The vorticity at which a superconducting disc nucleates in a non-uniform field

The linearized Ginzburg–Landau operator H = (−i∇ − A)² − 6r² acts on the continuum disc r < 1, with ∂ψ/∂r = −2ψ at r = 1. The field is B = −4 + 4r², plus a line of 0.25 flux quanta at the centre, where ψ vanishes, so A_φ = 0.25/r − 2r + r³. Which angular factor e^(imφ) has the lowest level E, and what is E?

Bounds are rounded outwards (lower ones down, upper ones up). Gaps come from the printed numbers.

The enclosed flux is Φ = 0.25 − 2r² + r⁴ quanta, and sector m has the potential (m − Φ)²/r² − 6r². Since −0.75 ≤ Φ ≤ 0.25, any m < −1 or m > 1 has a higher potential everywhere than the nearer of those two, and can't be lowest. Put x = r² and write the radial function as r^|m − 0.25| f(x). For f > 0 obeying the boundary conditions, a sector's lowest level lies within the range of Hf/f (Barta). When its numerator and denominator are expanded in x^j(1 − x)^(n − j), with n the larger degree, Hf/f is a weighted mean of the ratios of their coefficients. Numerical solutions suggest separating the sectors at 2.3.

m = 0: Hf = [−8x f″ − 10f′ − (2 + 3x + 8x² − 2x³)f]/2, with f′(1) = −(9/8)f(1).
  f = 17 − 9x, f′ = −9,
  Hf/f = (56 − 33x − 109x² + 106x³ − 18x⁴)/(34 − 18x).
The ratios are 56/34 ≈ 1.65, 191/118 ≈ 1.62, 128/150 ≈ 0.85, 13/82 ≈ 0.16, 2/16 ≈ 0.13, all below 2.3.

m = −1: Hf = [−8x f″ − 18f′ − (10 − x + 8x² − 2x³)f]/2, with f′(1) = −(13/8)f(1).
  f = 25 − 21x + 4x², f′ = −21 + 8x,
  Hf/f = (128 + 27x − 261x² + 222x³ − 74x⁴ + 8x⁵)/(50 − 42x + 8x²).
The ratios are 128/50 ≈ 2.56, 667/208 ≈ 3.21, 1127/340 ≈ 3.31, 881/272 ≈ 3.24, 335/106 ≈ 3.16, 50/16 ≈ 3.13, all above 2.3.

m = 1: Hf = [−8x f″ − 14f′ + (6 − 7x − 8x² + 2x³)f]/2, with f′(1) = −(11/8)f(1).
  f = 19 − 11x, f′ = −11,
  Hf/f = (268 − 199x − 75x² + 126x³ − 22x⁴)/(38 − 22x).
The ratios are 268/38 ≈ 7.05, 873/130 ≈ 6.72, 936/162 ≈ 5.78, 451/86 ≈ 5.24, 98/16 ≈ 6.13, all above 2.3.

So the ground state has m = 0. Polynomials fitted to flatten Hf/f about the numerical energies, checked exactly, for it and for m = −1, which lies about 2.12 higher:
degree | E ≥ | E ≤ | m = −1 level ≥ | ≤ | E's gap/splitting | seconds
3 | 0.91 | 1.13 | 3.02 | 3.25 | 0.10 | 0.008
4 | 1.0250 | 1.0344 | 3.129 | 3.165 | 0.0044 | 0.01
6 | 1.02980 | 1.02993 | 3.14734 | 3.14754 | 6.1e-5 | 0.02
8 | 1.02986591 | 1.02986613 | 3.1474434 | 3.1474453 | 1.0e-7 | 0.03

The candidate sectors' lowest levels are about 3.147 (m = −1), 1.030 (m = 0) and 6.154 (m = 1).

The lowest sector as B is scaled, with the flux line fixed:
factor | m | lower | upper
0.3 | 0 | 0.7414 | 0.7415
0.55 | 0 | 0.7436 | 0.7437
0.85 | 0 | 0.8945 | 0.8946
1 | 0 | 1.0298 | 1.0299
1.1 | 0 | 1.1419 | 1.1420